Casimir bounds for spins 1/2 on a polyhedron of 8 triangles and 2 pentagons

All 9 sites have spin s = 1/2. H = Σ J Sᵢ·Sⱼ over 17 bonds:
J = 1 on the path 1–2–…–9, 1–5, 1–8, 2–5, 3–5, 4–8, 4–9, 5–8, 6–8, 7–9
Bound E₀, the lowest of its 512 energies, by splitting H into solvable pieces.

Bounds are rounded outwards (lower ones down, upper ones up). Gaps, the slack and its shares come from the printed numbers.

If H is a sum of pieces, E₀ is at least the sum of their lowest eigenvalues. S(A) sums the spins on the sites A, so S(A)² = Σ s(s+1) + 2Σ Sᵢ·Sⱼ. Two such spins of sizes a and b, coupled to c (written a ⊗ b → c), have S(A)·S(B) = [c(c+1) − a(a+1) − b(b+1)]/2. Images are under (1 6)(2 7)(3 9)(5 8).

Minimizing each bond, E₀ ≥ −17×(1/2)×(1/2 + 1) = −12.75. That would need S₅·S(1,2,3,4,6,8) = −6×0.75 = −4.5, below its minimum −2.

A star is a site with some of its neighbours. A linear program shares the couplings among stars:
  0.5 S₅·S(1,2,3,4,6,8) ≥ −0.5×(1/2)×(3 + 1) = −1; likewise S₈·S(1,4,5,6,7,9)
  0.5 S₄·S(3,5,8,9) ≥ −0.5×(1/2)×(2 + 1) = −0.75
  0.5 S₁·S(2,5,8) ≥ −0.5×(1/2)×(3/2 + 1) = −0.625; likewise S₆·S(5,7,8)
  0.5 S₂·S(1,3,5) ≥ −0.5×(1/2)×(3/2 + 1) = −0.625; likewise S₇·S(6,8,9)
  0.5 S₃·S(2,4,5) ≥ −0.5×(1/2)×(3/2 + 1) = −0.625; likewise S₉·S(4,7,8)
Pairs in several pieces get their full J: 2×0.5 = 1 on 1–2, 1–5, 1–8, 2–3, 2–5, 3–4, 3–5, 4–5, 5–8 (and pairs equivalent by symmetry). So E₀ ≥ −2×1 − 0.75 − 2×0.625 − 2×0.625 − 2×0.625 = −6.5. No weights do better: ⟨Sᵢ·Sⱼ⟩ = −0.375 on 1–2, 3–4, 4–5, 4–8, 4–9, 6–7; −0.625 on 1–5, 2–3, 6–8, 7–9; −0.25 on 1–8, 2–5, 3–5, 5–6, 5–8, 7–8, 8–9 obeys all such inequalities at this energy. But it makes S(1,2,5)² = 2.25 + 2×(−0.375 − 0.625 − 0.25) = −0.25, below its minimum 0.75.

Adding triangles:
  (3/4) S₄·S(3,5,8,9) ≥ −(3/4)×(1/2)×(2 + 1) = −9/8
  (1/4) S₁·S(2,5,8) ≥ −(1/4)×(1/2)×(3/2 + 1) = −5/16; likewise S₆·S(5,7,8)
  (1/4) S₁·S(2,8) ≥ −(1/4)×(1/2)×(1 + 1) = −1/4; likewise S₆·S(5,7)
  (1/8) S(1,2,5)² ≥ (1/8)×(1/2)×(3/2) = 3/32; likewise S(6,7,8)²
  (1/4) S(1,5,8)² ≥ (1/4)×(1/2)×(3/2) = 3/16; likewise S(5,6,8)²
  (1/4) S₂·S(1,3) ≥ −(1/4)×(1/2)×(1 + 1) = −1/4; likewise S₇·S(6,9)
  (3/8) S(2,3,5)² ≥ (3/8)×(1/2)×(3/2) = 9/32; likewise S(7,8,9)²
  (1/8) S(3,4,5)² ≥ (1/8)×(1/2)×(3/2) = 3/32; likewise S(4,8,9)²
Pairs in several pieces get their full J: 4×1/4 = 1 on 1–2; 1/2 + 2×1/4 = 1 on 1–5, 1–8; 3/4 + 1/4 = 1 on 2–3, 2–5, 3–4, 3–5, 4–5; 2×1/2 = 1 on 5–8 (and pairs equivalent by symmetry). Subtract the squares' s(s+1) terms, (21/4)×(3/4) = 63/16. So E₀ ≥ −9/8 − 2×5/16 − 2×1/4 + 2×3/32 + 2×3/16 − 2×1/4 + 2×9/32 + 2×3/32 − 63/16 = −43/8. Bicliques such as S(5,8)·S(1,4,6) gain nothing.

Any state's mean energy bounds E₀ from above. A collinear state with 2, 4, 5, 7 down frustrates 1–8, 2–5, 4–5, 6–8, 8–9 and gives −12×0.25 + 5×0.25 = −1.75. In a coupled state Sᵢ acts as gᵢS(A) (projection theorem), with g = 1 at first. Joining A to B adds the energy K times the product S(A)·S(B), where K = Σ J gᵢgⱼ over the bonds between them:
  Align S(1,3) to 1: g = 1/2.
  Align S(4,7) to 1: g = 1/2.
  S(1,3) with S₂, 1 ⊗ 1/2 → 1/2: product (0.75 − 2 − 0.75)/2 = −1, K = 2×1×(1/2) = 1, energy −1; g scales by (2 − 1)/0.75 = 4/3 and −1/3.
  S(1,2,3) with S₆, 1/2 ⊗ 1/2 → 1: product (2 − 0.75 − 0.75)/2 = 0.25, K = 0, energy 0; g scales by 1/2 and 1/2.
  S(1,2,3,6) with S₅, 1 ⊗ 1/2 → 1/2: product (0.75 − 2 − 0.75)/2 = −1, K = 2×1×(1/3) + 1×(−1/6) + 1×(1/2) = 1, energy −1; g scales by (2 − 1)/0.75 = 4/3 and −1/3.
  S(4,7) with S₉, 1 ⊗ 1/2 → 1/2: product (0.75 − 2 − 0.75)/2 = −1, K = 2×1×(1/2) = 1, energy −1; g scales by (2 − 1)/0.75 = 4/3 and −1/3.
  S(1,2,3,5,6) with S(4,7,9), 1/2 ⊗ 1/2 → 1: product (2 − 0.75 − 0.75)/2 = 0.25, K = 1×(4/9)×(2/3) + 1×(−1/3)×(2/3) + 1×(2/3)×(2/3) = 14/27, energy 7/54; g scales by 1/2 and 1/2.
  S(1…7,9) with S₈, 1 ⊗ 1/2 → 1/2: product (0.75 − 2 − 0.75)/2 = −1, K = 1×(2/9) + 3×1×(1/3) + 2×1×(−1/6) = 8/9, energy −8/9.
So E₀ ≤ −3×1 + 7/54 − 8/9 = −203/54, with S = 1/2.

method | certified E₀ | relative gap to −4.0337
17 bonds | ≥ −12.7500 | 216%
+ 149 stars | ≥ −6.5000 | 61%
+ 9 triangles | ≥ −5.3750 | 33%
+ 12 bicliques | ≥ −5.3750 | 33%
+ mixtures of S(A)², S(B)², S(A)·S(B) (0.1 s) | ≥ −4.3802 | 8.6%
SDP, ⟨O†O⟩ ≥ 0 for O linear in the spins (20 moments, <0.1 s) | ≥ −6.3529 | 57%
SDP, O quadratic (218 moments, <0.1 s) | ≥ −4.2023 | 4.2%
collinear | ≤ −1.7500 | 57%
coupled | ≤ −3.7592 | 6.8%
diagonalization (blocks ≤ 48, <0.1 s) | −4.0338 to −4.0337 | 0

Uncertified ⟨Sᵢ·Sⱼ⟩, averaged over images, in the ground state (coupled state in brackets): −0.150 (−0.194) on 1–2, −0.426 (−0.333) on 1–5, −0.358 (−0.361) on 1–8, −0.659 (−0.500) on 2–3, 0.006 (−0.083) on 2–5, −0.136 (−0.213) on 3–4, −0.087 (−0.083) on 3–5, −0.326 (−0.194) on 4–5, 0.239 (0.167) on 5–8. The last split's slack, −4.0337 + 5.375 = 1.3413, divides among its pieces by how far their means in that state (from unrounded correlations) exceed their minima:
piece | mean | minimum | share with images
0.75 S₄·S(3,5,8,9) | −0.693 | −1.125 | 32%
0.25 S₁·S(2,8) | −0.127 | −0.25 | 18%
0.25 S(1,5,8)² | 0.29 | 0.1875 | 15%
0.25 S₁·S(2,5,8) | −0.234 | −0.3125 | 12%
0.125 S(3,4,5)² | 0.144 | 3/32 | 7%
0.25 S₂·S(1,3) | −0.202 | −0.25 | 7%
0.125 S(1,2,5)² | 0.139 | 3/32 | 7%
0.375 S(2,3,5)² | 0.2890 | 9/32 | 1%
Rounding makes the shares total 99%.

Diagonalization finds S = 1/2 for the ground state. It puts other total spins, led by 3/2, above −3.1849, so at least 0.8488 higher.